Exactly solvable pieces for the mixed-spin (1/2, 2) Heisenberg model on the doubly decorated diamond lattice, J = (1, 1)

Spins 1/2 (A sites) and 2 (B sites) sit on the infinite diamond lattice with two extra sites in a row on every bond. Its 3D cell has ten sites (A1, A2, B1 to B8), and B3(0,−1,0) is B3 shifted by (0,−1,0) cells. Each cell's twelve bonds form two symmetry classes:
class 1, J₁ = 1: A1–B1, A1–B2, A1–B5, A1–B7, A2–B3(0,−1,0), A2–B4, A2–B6, A2–B8 (making four-arm stars)
class 2, J₂ = 1: B1–B3, B2–B4, B5–B6(1,0,0), B7–B8(0,0,−1) (making dimers)
H = Σ J Sᵢ·Sⱼ counts each bond once, with ħ = 1. Bound the ground-state energy per site, e.

Decimal bounds are rounded outwards (lower ones down, upper ones up). Gaps and percentages come from the printed numbers.

Let cₖ be the mean of ⟨S·S⟩ over class k. The classes have 4/5 and 2/5 bonds per site, so e = (4/5)c₁ + (2/5)c₂. An operator inequality on a small piece, averaged over its symmetry copies, constrains c₁ and c₂ in any state. Minimizing e under such constraints gives a lower bound. A piece's sites are numbered as listed, and a sum of spins shares its letter with its quantum number.

Single bonds allow −3/2 ≤ c₁ ≤ 1 for spins 1/2 and 2 and −6 ≤ c₂ ≤ 4 for spins 2 and 2, so e ≥ −18/5, with the optimum c = (−3/2, −6).

Stars.
(a) On the two-arm star {B1, A1, B3}, K = S₂+S₃ and T = S₁+K give S₁·K = (1/2)T(T+1) − (1/2)K(K+1) − 3, with minimum −7 at (K, T) = (5/2, 1/2) (next −11/2 at (5/2, 3/2), then −9/2 at (3/2, 1/2)). Its bonds 1–2 (class 1) and 1–3 (class 2) give c₁ + c₂ ≥ −7, which the last optimum's −15/2 violates.
(b) On the four-arm star {A1, B1, B2, B5, B7}, K = S₂+S₃+S₄+S₅ and T = S₁+K give S₁·K = (1/2)T(T+1) − (1/2)K(K+1) − 3/8, with minimum −9/2 at (K, T) = (8, 15/2) (next −4 at (7, 13/2), then −7/2 at (6, 11/2)). Its four bonds of class 1 give 4c₁ ≥ −9/2, which the last optimum's −6 violates.
By (a) and (b), e = (2/5)(c₁ + c₂) + (1/10)(4c₁) ≥ −14/5 − 9/20 = −13/4, now at c = (−9/8, −47/8).

Trial states give upper bounds.
Put A2, B1, B2, B5 and B7 down and A1, B3, B4, B6 and B8 up in every cell. Then 8 of 8 and 4 of 4 bonds are antiparallel, so c = (−1, −4) and e ≤ −12/5 = −2.4.
On each antiparallel bond, with i up and j down, now apply exp(−2iθ SˣᵢSʸⱼ), and write s = sin θ, u = cos θ. These gates commute, and a partner of spin S shortens a site's mean spin by u^(2S). Summing 2S over a site's partners gives m = 16 (A1, A2) and 5 (B1, B2, B3, B4, B5, B6, B7, B8). With g = uᵐ⁻¹, a gated bond's ⟨S·S⟩ is multiplied by gᵢgⱼ + s(gᵢ + gⱼ):
  c₁ = −u¹⁹ − su⁴ − su¹⁵
  c₂ = −4u⁸ − 8su⁴
At s = 0.16, c ≈ (−1.06527, −4.82116) and e ≤ −2.7806.
Or isolate the two-arm stars {B5, A1, B6(1,0,0)} and {B4, A2, B2} and the bonds {B1, B3} and {B7, B8(0,0,−1)}, repeated in every cell. Rotation-averaged ground states make all other bonds vanish. On {B5, A1, B6(1,0,0)}, the levels are those of (a). So e ≤ (−2 × 7 − 2 × 6)/10 = −13/5 = −2.6.

Each row keeps the pieces above it, except in the last column. Gaps run from the exact fractions above to the −2.7806 of the gated state, relative to its magnitude.
pieces added | inequalities kept for these pieces (the strongest for each left side) | e ≥ | gap | e ≥ from these and single bonds
single bonds | 4 | −3.6000 | 29% | −3.6000
stars | 2 | −3.2500 | 17% | −3.2500

So −3.2500 ≤ e ≤ −2.7806. The gated state leaves slack 1.1136 in (a) and 0.2389 in (b). Multiplied by 2/5 and 1/10, that is 95% and 5% of the gap of 0.4694. With e ≤ −2.7806, the inequalities above force −1.125 ≤ c₁ ≤ −0.475; c₂ ≤ −4.701. Separable pairs have c₂ ≥ −4, so there are entangled bonds in class 2.